Ising model on the pyrochlore lattice, with J₁, J₂, J₃ and Y

The infinite pyrochlore lattice has sites (0,0,0), (1,1,0), (1,0,1), (0,1,1), repeated with periods (2,2,0), (2,0,2) and (0,2,2), with metric R² = x² + y² + z². Each site has a spin σ = ±1, and H = Σ J σᵢσⱼ + Σ Y σᵢσⱼσₖσₗ, counting each pair once, with couplings labelled by symmetry class. Y acts on every image of the regular tetrahedron (0,0,0), (1,1,0), (1,0,1), (0,1,1) (1/2 per site).

class | R² | example | pairs per site
1 | 2 | (0,0,0) to (1,1,0) | 3
2 | 6 | (0,0,0) to (2,−1,1) | 6
3 | 8 | (0,0,0) to (−2,2,0), no site at its midpoint | 3

Bound the ground-state energy per site, E₀, for (J₁, J₂, J₃, Y) = (20, −21, 5, 5), (5, 1, 1, 1), (3, −1, 1, −1), (3, 2, 1, −1) and (−12, 2, 3, −1).

With spatial averages C = ⟨σᵢσⱼ⟩ and U = ⟨σᵢσⱼσₖσₗ⟩, the energy per site is E = 3J₁C₁ + 6J₂C₂ + 3J₃C₃ + (1/2)YU. An inequality that holds in every state of a small cluster can be averaged over all the cluster's symmetry images. That makes it a linear constraint on these moments in any configuration, periodic or not. Below, a, b, c, … are the values on a cluster's sites, in order, and brackets give the classes of their pairs. Each step adds a constraint that the last optimum violates, and minimizes E again. The steps were picked from a wider search, with the final certificate known.

For (20, −21, 5, 5), E = 60C₁ − 126C₂ + 15C₃ + (5/2)U. Term by term, E ≥ −407/2 at the moments (C₁, C₂, C₃, U) = (−1, 1, −1, −1).
On the triangle a (0,0,0), b (1,1,0), c (2,−1,1) [ab in class 1; ac, bc in 2], ⟨(a+b−c)²⟩ = 3 + 2C₁ − 4C₂ ≥ 1, as the sum is odd, so L₁ = 1 + C₁ − 2C₂ ≥ 0. It was −2 at the last optimum; now linear programming gives E ≥ −167/2 at (1, 1, −1, −1).
On the equilateral triangle a (0,0,0), b (−2,2,0), c (−2,0,2) [all pairs in class 3], (a+b+c)² ≥ 1 gives L₂ = 1 + 3C₃ ≥ 0. It was −2; now E ≥ −147/2 at (1, 1, −1/3, −1).
On (2,2,0), (0,1,1), (2,0,2) [ab, bc in 2; ac in 3], (a−b+c)² ≥ 1 gives L₃ = 1 − 2C₂ + C₃ ≥ 0. It was −4/3; now E ≥ −139/2 at (−1/3, 1/3, −1/3, −1).
On the regular tetrahedron a (0,0,0), b (1,1,0), c (1,0,1), d (0,1,1) [all pairs in class 1; abcd in U], ⟨(1−a)(1−b)(1−c)(1−d) + (1+a)(1+b)(1+c)(1+d)⟩ = 2 + 12C₁ + 2U, so L₄ = 1 + 6C₁ + U ≥ 0. It was −2; now E ≥ −131/2 at (0, 1/2, 0, −1).
The certificate is E + 131/2 = 48L₁ + 15L₃ + 2L₄ + (1/2)(1 + U), in which no term is negative. From above, a search of periodic cells suggests σ = −1 only at (0,0,0), (3,2,1), (1,3,2), (2,1,3), with periods (4,0,0), (0,4,0), (0,0,4) (16-site cell). Per cell 24 of 48, 24 of 96 and 24 of 48 pairs are antiparallel, which matches the optimum, so E₀ = −131/2.
Relative to the ordering energy (a uniformly random configuration’s energy minus this one’s), 131/2, the gap went 211%, 27%, 12%, 6.1%, 0, and dropping one constraint reopens it to 96% (L₁), 12% (L₃) or 6.1% (L₄). For general couplings the multipliers are −3J₂ − 3J₃ on L₁, 3J₃ on L₃, (J₁ + J₂ + J₃)/2 on L₄ and (Y − J₁ − J₂ − J₃)/2 on (1 + U). Varying J₃ alone, the proof holds for 1 ≤ J₃ ≤ 6. Above 6 the structure is beaten by σ = −1 only where 2x + y ≡ 0, 3 mod 4 (8-site cell), with moments (−1/3, 1/3, −1/3, 1).

For (5, 1, 1, 1), E = 15C₁ + 6C₂ + 3C₃ + (1/2)U. With L₁ to L₄, E ≥ −23/2 at (−1/3, −1, −1/3, 1).
On (2,2,0), (1,0,1), (3,1,2) [all pairs in class 2], (a+b+c)² ≥ 1 gives L₅ = 1 + 3C₂ ≥ 0. It was −2; now E ≥ −15/2 at (−1/3, −1/3, −1/3, 1).
On a (1,1,0), b (2,2,0), c (1,0,1), d (0,1,1), e (2,0,2) [ab, ac, ad, cd, ce in 1; ae, bc, bd, de in 2; be in 3], ⟨(a+b+c+d+e)²⟩ = 5 + 10C₁ + 8C₂ + 2C₃ ≥ 1, so L₆ = 2 + 5C₁ + 4C₂ + C₃ ≥ 0. It was −4/3; now E ≥ −11/2 at (−1/3, 0, −1/3, 1).
The certificate is E + 11/2 = (1/2)L₂ + (5/4)L₄ + (3/2)L₆ + (3/4)(1 − U). Take σ = −1 only at (0,0,0), (2,2,0), (1,5,0), (0,1,1), (3,2,1), (1,4,1), (1,3,2), (0,3,3), with periods (2,0,2), (2,4,−2), (−2,4,2) (16-site cell). Per cell 32 of 48, 48 of 96 and 32 of 48 pairs are antiparallel, which matches the optimum, so E₀ = −11/2.
Relative to the ordering energy, 11/2, the gap went 109%, 36%, 0, and dropping one constraint reopens it to 12% (L₂), 44% (L₄) or 36% (L₆). As C₂ = −(1/12)L₂ − (5/24)L₄ + (1/4)L₆ − (5/24)(1 − U), any configuration within ε of E₀ has −(5/18)ε ≤ C₂ ≤ (1/6)ε.

For (3, −1, 1, −1), E = 9C₁ − 6C₂ + 3C₃ − (1/2)U. With L₁ to L₆, E ≥ −13/2 at (−1/3, 1/3, −1/3, 1).
The certificate is E + 13/2 = 3L₁ + L₂ + L₄ + (3/2)(1 − U). Take σ = −1 only where 2x + y ≡ 0, 3 mod 4 (8-site cell). Per cell 16 of 24, 16 of 48 and 16 of 24 pairs are antiparallel, which matches the optimum, so E₀ = −13/2.
Relative to the ordering energy, 13/2, dropping one constraint reopens the gap to 18% (L₄). Dropping just L₁ or L₂ costs nothing. For general couplings the multipliers are −3J₂ on L₁, J₃ on L₂, (J₁ + J₂)/2 on L₄ and (J₁ + J₂ − Y)/2 on (1 − U). Varying J₃ alone, the proof holds for J₃ ≥ 0.

For (3, 2, 1, −1), E = 9C₁ + 12C₂ + 3C₃ − (1/2)U. With L₁ to L₆, E ≥ −61/10 at (−1/15, −1/3, −1/3, 1).
On a (1,1,0), b (2,2,0), c (1,0,1), d (2,0,2), e (0,2,2) [ab, ac, cd in 1; ad, ae, bc, ce in 2; bd, be, de in 3], ⟨(a+b+c+d+e)²⟩ = 5 + 6C₁ + 8C₂ + 6C₃ ≥ 1, so L₇ = 2 + 3C₁ + 4C₂ + 3C₃ ≥ 0. It was −8/15; now E ≥ −35/6 at (−1/9, −1/3, −1/9, 1).
On a (2,1,−1), b (1,2,−1), c (0,0,0), d (1,1,0), e (2,2,0), f (2,−1,1), g (1,0,1), k (0,1,1), l (−1,2,1), m (3,2,1), o (2,3,1), p (1,−1,2), r (2,0,2), s (−1,1,2), t (3,1,2), u (0,2,2), v (1,3,2), w (2,1,3), β (1,2,3), add these lines, whose means follow the arrows:
  4(dg + dk + gk) + 3(de + gr + ku) + 2(cd + cg + ck + em + eo + mt + ov + rt + rw + uv + uβ + wβ) + ab + ad + ae + bd + be + fg + fp + fr + gp + kl + ks + ls + lu + pr + su → 60C₁
  4(dr + du + eg + ek + gu + kr) + 2(ac + ag + am + bc + bk + bo + cf + cl + cp + cs + df + dl + dm + do + et + ev + ft + gs + gt + gw + kp + kv + kβ + lv + mr + ou + pw + rβ + sβ + uw) + mv + mw + ot + oβ + tβ + vw → 90C₂
  2(dt + dv + er + eu + gm + gβ + ko + kw + ru) → 18C₃
  −(abde + fgpr + klsu) − 2cdgk → −5U
Over 2¹⁹ states the least sum is −37, so L₈ = 37 + 60C₁ + 90C₂ + 18C₃ − 5U ≥ 0. It was −20/3; now E ≥ −31/6 at (−1/9, −1/3, −1/9, −1/3).
The certificate is E + 31/6 = (1/15)L₅ + (9/20)L₆ + (1/4)L₇ + (1/10)L₈. Take σ = −1 only at (0,−2,−2), (1,−1,−2), (2,0,−2), (3,1,−2), (0,2,−2), (1,3,−2), (0,0,0), (2,2,0), (−1,3,0), (1,5,0), (2,−1,1), (1,0,1), (0,1,1), (−1,2,1), (3,2,1), (2,3,1), (1,4,1), (0,5,1), (0,−1,3), (3,0,3), (−2,1,3), (1,2,3), (0,0,4), (1,1,4), with periods (4,4,0), (4,−4,0), (2,0,6) (48-site cell). Per cell 80 of 144, 192 of 288 and 80 of 144 pairs are antiparallel, which matches the optimum, so E₀ = −31/6.
Relative to the ordering energy, 31/6, the gap went 18%, 13%, 0, and dropping one constraint reopens it to 1.2% (L₆), 2.6% (L₇) or 13% (L₈). Dropping just L₅ costs nothing. The simpler choice of σ = −1 only at (1,0,−3), (−1,1,−2), (0,2,−2), (1,3,−2), (0,0,0), (1,1,0), (0,4,0), (1,5,0), (0,1,1), (1,4,1), (0,−1,3), (−1,0,3), (1,2,3), (0,3,3), (0,1,5), (0,2,6), with periods (2,−2,0), (4,4,0), (2,2,8) (32-site cell) has moments (−1/6, −1/3, 1/6, 0), so the certificate's nonzero term is L₇ = 2/3, and it lies (1/4)·(2/3) = 1/6 above the lower bound.

For (−12, 2, 3, −1), E = −36C₁ + 12C₂ + 9C₃ − (1/2)U. With L₁ to L₈, E ≥ −87/2 at (1, −1/3, −1/3, 1).
On (−1,−1,0), (0,0,0), (1,0,1) [ab, bc in 1; ac in 2], (a−b+c)² ≥ 1 gives L₉ = 1 − 2C₁ + C₂ ≥ 0. It was −4/3; now E ≥ −47/2 at (2/3, 1/3, −1/3, 1).
On (2,−2,0), (0,0,0), (1,0,1) [bc in 1; ac in 2; ab in 3], (a+b−c)² ≥ 1 gives L₁₀ = 1 − C₁ − C₂ + C₃ ≥ 0. It was −1/3; now E ≥ −133/6 at (5/9, 1/9, −1/3, 1).
On a (0,0,0), b (−3,1,0), c (−2,2,0), d (0,1,1), e (−2,0,2) [ad, bc in 1; be, cd, de in 2; ac, ae, ce in 3; ab, bd in a further class 4, with R² = 10], ⟨(a−b+c−d+e)²⟩ = 5 − 4C₁ − 6C₂ + 6C₃ ≥ 1, so L₁₁ = 2 − 2C₁ − 3C₂ + 3C₃ ≥ 0. It was −4/9; now E ≥ −43/2 at (1/2, 0, −1/3, 1).
On a (2,0,−2), b (0,2,−2), c (0,−1,−1), d (−1,0,−1), e (3,0,−1), f (2,1,−1), g (1,2,−1), k (0,3,−1), l (0,0,0), m (1,1,0), o (2,2,0), p (2,−1,1), r (1,0,1), s (0,1,1), t (−1,2,1), u (3,2,1), v (2,3,1), w (2,0,2), β (0,2,2), add:
  −3(fg + fm + fo + gm + go + lm + lr + ls + mo + mr + ms + rs) − 6(af + bg + cl + dl + ef + gk + ou + ov + pr + rw + st + sβ) → −108C₁
  −2(fl + fr + gl + gs + or + os) − 4(ac + bd + ep + kt + uw + vβ) → −36C₂
  6(ab + al + bl + cf + cp + dg + dt + er + eu + fp + gt + ks + kv + ow + oβ + ru + sv + wβ) → 108C₃
  2(ar + bs + cg + df + el + fw + gβ + kl + op + ot + rv + su) − 2(ad + ap + bc + bt + ce + dk + ew + kβ + pu + tv + uβ + vw) → 0, in class 4
  −3(fgmo + lmrs) → −6U
Over 2¹⁹ states the least sum is −90, so L₁₂ = 15 − 18C₁ − 6C₂ + 18C₃ − U ≥ 0. It was −1; now E ≥ −211/10 at (7/15, −1/15, −1/3, 1).
The certificate is E + 211/10 = (3/5)L₂ + (72/5)L₉ + (2/5)L₁₂ + (1/10)(1 − U). Take σ = −1 only at (0,0,0), (1,1,0), (3,3,0), (1,0,1), (0,1,1), (0,2,2), (1,2,3), (0,3,3), with periods (2,0,2), (2,4,−2), (−2,4,2) (16-site cell). Per cell 12 of 48, 48 of 96 and 32 of 48 pairs are antiparallel, and the moments are (1/2, 0, −1/3, 0), so −211/10 ≤ E₀ ≤ −21. The gap, (1/10)·1 = 1/10, comes from 1 − U = 1. The search did not close it.
Relative to the ordering energy, 21, the gap went 107%, 12%, 5.6%, 2.4%, 0.48%, and dropping one constraint widens it to 2.4% (L₂), 88% (L₉) or 2.4% (L₁₂). The simpler choice of σ = −1 only where y ≡ 0, 3 mod 4 (8-site cell) has moments (1/3, −1/3, −1/3, 1), so the certificate's nonzero term is L₁₂ = 4, and it lies (2/5)·4 = 8/5 above the lower bound.

The searches whose results were kept took 4 s.